17 spin-polarized electrons on Haldane's sphere at 2l = 33 with V₁ and V₃ repulsion

N = 17 spin-polarized electrons share the 34 orbitals of one Landau level on a sphere, a finite shell with l = 33/2. That is one flux quantum above the value 2l = 2 N − 2 of the composite-fermion liquid ν = 1/2 state. With n_m the number of pairs of angular momentum 2l − m (m odd), and Haldane's pseudopotentials V_m as coefficients,
H = n₁ + 0.5 n₃.
Bound the ground-state energy E.

Bounds are rounded outwards (lower ones down, upper ones up), and the certificate's constant down. Gaps come from the printed numbers.

The 17 numbers n_m ≥ 0 sum to 136. Spread evenly over the pair states they give 23.15, the mean energy of all 2.3×10⁹ states. The occupations 1100000011111111100000000011111100 of the L_z orbitals give E ≤ 18.06. An unrestricted determinant (0.5 s) gives E ≤ 17.98. Gaps to the best upper bound are given as shares of the 5.17 gained below that mean.

Minimizing ⟨H⟩ over mean n_m, under conditions that every state obeys, bounds E from below. The rank-k density multipole has the square G_k = 17 + 2 Σ R_k(m) n_m ≥ 0, where the 6j symbol in R_k(m) = 34(−1)^m{33/2 33/2 33−m; 33/2 33/2 k} makes it a polynomial in x = (33 − m)(34 − m)/577.5 − 1: R₁ = x, R₂ = (1155 x² + 2 x − 385)/768.
The G_k with k ≤ 2 leave the bound at the trivial 0.
With G₁, …, G₃ alone, the minimum 5.01 has n₁ ≈ 5.02, n₅ ≈ 67.29, n₁₇ ≈ 5.08 and n₁₉ ≈ 58.61, where R₃ ≈ 0.192, −0.446, 0.426, 0.314 and G₁ = G₂ = G₃ = 0. Dually, with rounded multipliers, every V_m ≥ 0.1378 + 0.5483 R₁ + 0.5954 R₂ + 0.4715 R₃, and Σ R_k n_m ≥ −8.5, so E ≥ 136·0.1378 − 8.5·1.6152 ≥ 5.01.
With G₁, …, G₄ alone, the minimum 9.45 has n₁ ≈ 9.46, n₅ ≈ 55.04, n₁₅ ≈ 38.92, n₁₇ ≈ 20.72 and n₃₃ ≈ 11.85, where R₄ ≈ −0.118, −0.139, −0.122, −0.330, 1.000 and G₁ = G₂ = G₃ = G₄ = 0. Dually, again with rounded multipliers, every V_m ≥ 0.1797 + 0.5089 R₁ + 0.6193 R₂ + 0.4624 R₃ + 0.1723 R₄, so E ≥ 136·0.1797 − 8.5·1.7629 ≥ 9.45.
With G₁, …, G₅ alone, the minimum 9.66 has n₁ ≈ 9.67, n₅ ≈ 54.26, n₁₅ ≈ 51.30, n₁₇ ≈ 4.71, n₂₇ ≈ 9.71 and n₂₉ ≈ 6.35, where R₅ ≈ −0.337, 0.252, −0.270, −0.033, −0.153, −0.536 and G₁ = G₂ = G₃ = G₄ = G₅ = 0.
With G₁, …, G₈ alone, the minimum 10.05 has n₁ ≈ 10.06, n₅ ≈ 52.42, n₁₃ ≈ 26.68, n₁₅ ≈ 12.58, n₁₉ ≈ 17.57, n₂₁ ≈ 7.99 and n₃₃ ≈ 8.70, where R₈ ≈ −0.396, −0.233, −0.172, −0.278, 0.279, 0.276, 1.000 and G₁ = G₂ = G₃ = G₄ = G₇ = G₈ = 0.
Each row gives the bound, and the multipole that its minimum violates most, both from unrounded n_m.
conditions | E ≥ | gap | worst multipole | time
G_k, k ≤ 2 | 0.00 | 348% | G₃ = −116 | 1 ms
G_k, k ≤ 3 | 5.01 | 251% | G₄ = −56 | 2 ms
G_k, k ≤ 4 | 9.45 | 165% | G₁₇ = −40 | 3 ms
G_k, k ≤ 5 | 9.66 | 161% | G₈ = −51 | 4 ms
G_k, k ≤ 6 | 9.66 | 161% | G₈ = −51 | 4 ms
G_k, k ≤ 8 | 10.05 | 153% | G₉ = −47 | 7 ms
G_k, k ≤ 10 | 11.94 | 117% | G₁₆ = −25 | 10 ms
G_k, k ≤ 12 | 11.94 | 117% | G₁₆ = −25 | 10 ms
G_k, k ≤ 16 | 12.00 | 116% | G₁₇ = −24 | 30 ms
G_k, k ≤ 20 | 12.54 | 105% | G₂₂ = −3.2 | 60 ms
G_k, k ≤ 28 | 12.55 | 105% | all ≥ 0 | 0.1 s

A rounded certificate for the full linear program subtracts
0.2956 G₁ + 0.3168 G₂ + 0.2063 G₃ + 0.0694 G₄ + 0.0401 G₇ + 0.0664 G₈ + 0.0552 G₉ + 0.0164 G₁₀ + 0.0209 G₁₅ + 0.0406 G₁₆ + 0.0359 G₁₇ + 0.0146 G₁₈ + 0.0029 G₂₂
from H, leaving the constant −20.07870 and pair energies ≥ 0.23987. So E ≥ 136·0.23987 − 20.07870 ≥ 12.54. The best trial state's excess of 5.44 over that sits, by unrounded values, in G₃ (16%), G₂ (15%), G₉ (12%), G₈ (12%), G₄ (7%) and G₇ (7%), with the other 31% in smaller terms. The unrounded certificate, which isn't printed, proves the stronger 12.55.

For cubic O, O†O + OO† has no three-body part, so it constrains the n_m too. Its positivity for O = a†a†a† (T1: 45 blocks up to 6×6, 0.1 s) gives 15.10 (gap 56%). Adding O = a†a†a (T2: 49 blocks up to 17×17, 0.3 s) gives 15.65 (gap 45%). In all, 15.65 ≤ E ≤ 17.98, with the lower bound from the run with T2, whose own certificate isn't printed.

The mean n_m for m ≤ 19 at each optimum, and the structure factor from all the unrounded n_m (uncertified):
m | x | spread evenly | linear program | + T1, T2 | best trial
1 | 0.83 | 15.76 | 11.72 | 11.43 | 11.68
3 | 0.61 | 14.79 | 1.68 | 8.45 | 12.60
5 | 0.41 | 13.82 | 35.41 | 23.86 | 16.49
7 | 0.22 | 12.85 | 10.34 | 14.17 | 16.69
9 | 0.04 | 11.88 | 13.88 | 12.70 | 12.99
11 | −0.12 | 10.91 | 9.26 | 9.27 | 9.51
13 | −0.27 | 9.94 | 0 | 6.49 | 7.54
15 | −0.41 | 8.97 | 9.08 | 7.72 | 7.49
17 | −0.53 | 8.00 | 8.60 | 9.24 | 8.25
19 | −0.64 | 7.03 | 14.54 | 8.58 | 8.37
G_k/17 for k = 1, …, 12, linear program: 0, 0, 0, 0, 2.51, 1.14, 0, 0, 0, 0, 1.53, 1.98.
+ T1, T2: 0.01, 0.07, 0.15, 0.28, 1.78, 0.79, 0.43, 0.29, 0.34, 0.55, 0.91, 1.20.
Best trial: 0.07, 0.16, 0.25, 0.33, 1.53, 0.46, 0.53, 0.56, 0.68, 0.64, 0.68, 0.64.

Adding ⟨H⟩ ≤ 17.98 and extremizing each quantity proves that every ground state has 6.12 ≤ ⟨n₁⟩ ≤ 14.80, 6.17 ≤ ⟨n₃⟩ ≤ 23.72, 1.07 ≤ ⟨G₅⟩ ≤ 34.71 and G₁ ≤ 9.04. As L(L + 1) = 288.75 G₁, its angular momentum is L ≤ 101/2, out of a possible 289/2.